Replacing the long-range repulsion in a C₉H₇ radical with two squares by a short-range lower bound

The molecule is C₉H₇, with the SMILES [CH2]C1=C2C(=C1)C=C2C=C. Its nine carbons, numbered in that order, have one π orbital each, and the 10 bonds are 1–2–3–4–5, 6–7–8–9, 2–5, 3–7 and 4–6. The Hamiltonian is H = −t Σ hᵢⱼ + U Σ nᵢ↑nᵢ↓ + Σ Vᵢⱼ(nᵢ − 1)(nⱼ − 1), where hᵢⱼ = Σσ (c†ᵢσ cⱼσ + h.c.) hops along a bond. Here t = 2.4 eV and U = 11.13 eV. The geometry is idealized as flat, with bonds of 1.4 Å, regular rings, radial bonds from the rings and 120° angles in the chains; 3–7–8–9 is trans. The last sum has each pair of atoms once. At r Å apart, Vᵢⱼ is the Mataga–Nishimoto form U/(1 + Ur/14.4) rounded to 0.01 eV, which at the shortest distances gives 5.35 eV at 1.40 Å, 4.40 eV at 1.98 Å and 3.87 eV at 2.425 Å.

E₀ is the lowest energy of this finite Pariser–Parr–Pople model with nine π electrons. How much of the repulsion can a short-range model keep, while staying below it as an operator?

Bounds are rounded outwards (lower ones down, upper ones up), and the uniform repulsion W is rounded down. Errors come from the printed numbers.

Up to one-body terms the repulsion is ½Σᵢⱼ Vᵢⱼnᵢnⱼ, with Vᵢᵢ = U. Some of its rows are:
atom 1: 11.13, 5.35, 3.71, 3.08, 3.71, 2.49, 2.76, 2.37, 1.94
atom 2: 5.35, 11.13, 5.35, 4.40, 5.35, 3.25, 3.52, 2.76, 2.22
atom 3: 3.71, 5.35, 11.13, 5.35, 4.40, 4.40, 5.35, 3.71, 2.83
atom 4: 3.08, 4.40, 5.35, 11.13, 5.35, 5.35, 4.40, 3.08, 2.59
atom 5: 3.71, 5.35, 4.40, 5.35, 11.13, 3.52, 3.25, 2.49, 2.11
atom 6: 2.49, 3.25, 4.40, 5.35, 3.52, 11.13, 5.35, 3.71, 3.28
atom 7: 2.76, 3.52, 5.35, 4.40, 3.25, 5.35, 11.13, 5.35, 3.87
atom 8: 2.37, 2.76, 3.71, 3.08, 2.49, 3.71, 5.35, 11.13, 5.35

Put xᵢ = nᵢ − 1, so that Σxᵢ = 0; all eigenvalues below are on such neutral vectors. If V − W is positive semidefinite on them, dropping ½x·(V − W)x can only lower the energy. This is Onsager's argument, and it leaves the repulsion W and a one-body potential. The simpler model's ground state, tried in the full H, also gives an upper bound. A uniform on-site W can be as large as V's least eigenvalue, 4.481 eV, whose charge pattern is (0.10, −0.40, 0.50, −0.42, 0.27, 0.30, −0.45, 0.19, −0.09). With W = 4.48 eV, the dropped term's mean in H's numerical ground state is spread over V's eigenvectors as follows.

eigenvalue v | ⟨x²⟩ along it | ½(v − 4.48)⟨x²⟩
4.481 | 0.5086 | 0.0003
4.961 | 0.4497 | 0.108
5.281 | 0.4215 | 0.169
5.840 | 0.3933 | 0.267
6.784 | 0.2769 | 0.319
7.541 | 0.2134 | 0.327
9.980 | 0.1310 | 0.360
13.650 | 0.0730 | 0.335

A small semidefinite program then chooses, for each of three ranges, a W that is positive semidefinite on neutral vectors and makes that mean nearly least, and V − W ⪰ 0 is checked exactly after rounding. The table has each entry where some W isn't 0.

atom or pair | V | W on-site | W up to one bond | W up to two bonds
1 | 11.13 | 7.46 | 7.66 | 9.08
2 | 11.13 | 3.61 | 5.82 | 7.32
3 | 11.13 | 5.16 | 5.61 | 7.62
4 | 11.13 | 3.30 | 6.08 | 6.68
5 | 11.13 | 6.06 | 6.29 | 8.25
6 | 11.13 | 5.63 | 6.42 | 7.58
7 | 11.13 | 3.53 | 5.52 | 7.18
8 | 11.13 | 5.02 | 7.41 | 7.22
9 | 11.13 | 5.59 | 7.81 | 6.89
1–2 | 5.35 | 0 | 1.21 | 2.53
2–3 | 5.35 | 0 | 0.55 | 1.82
2–5 | 5.35 | 0 | 0.59 | 2.10
3–4 | 5.35 | 0 | 0.50 | 1.47
3–7 | 5.35 | 0 | 0.50 | 1.69
4–5 | 5.35 | 0 | 0.92 | 1.73
4–6 | 5.35 | 0 | 1.00 | 1.70
6–7 | 5.35 | 0 | 0.51 | 1.61
7–8 | 5.35 | 0 | 0.93 | 1.77
8–9 | 5.35 | 0 | 2.03 | 1.39
1–3 | 3.71 | 0 | 0 | 1.04
1–5 | 3.71 | 0 | 0 | 1.45
2–4 | 4.40 | 0 | 0 | 0.30
3–5 | 4.40 | 0 | 0 | 1.26
3–6 | 4.40 | 0 | 0 | 0.97
3–8 | 3.71 | 0 | 0 | 0.57
4–7 | 4.40 | 0 | 0 | 0.49
5–6 | 3.52 | 0 | 0 | 0.51
6–8 | 3.71 | 0 | 0 | 0.32
7–9 | 3.87 | 0 | 0 | 0.44

Each interacting model's energy is certified by Barta's inequality in Lieb's cone of spin-reflection-positive states, in about 0.2 s. The best determinant found gives −14.608 eV, which is 1.550 eV above the last row's upper bound. Errors are measured from that bound, as shares of this correlation energy.

W | largest eigenvalue of V − W | dropped term's mean in H's state | Σ⟨nᵢ↑nᵢ↓⟩ in the simpler model | E₀ ≥ | E₀ ≤ | lower bound's error
none (Hartree) | 13.65 | 7.412 | 2.17 | −26.496 | −12.933 | 667%
uniform on-site | 9.17 | 1.885 | 1.48 | −18.328 | −15.806 | 140%
on-site | 8.59 | 1.413 | 1.40 | −17.775 | −15.908 | 104%
up to one bond | 5.16 | 0.604 | 1.32 | −16.810 | −16.104 | 42%
up to two bonds | 3.39 | 0.191 | 1.26 | −16.360 | −16.148 | 13%
all of V | 0.00 | 0.000 | 1.23 | −16.159 | −16.158 | –

Cutting V off in the fluctuations x, while keeping the one-body potential, isn't safe. Taking U alone or U and the bonds' Vᵢⱼ as W leaves least eigenvalues of −6.65 and −7.50 eV in V − W, and gives energies of about −11.290 and −17.144 eV, the first of which is above E₀.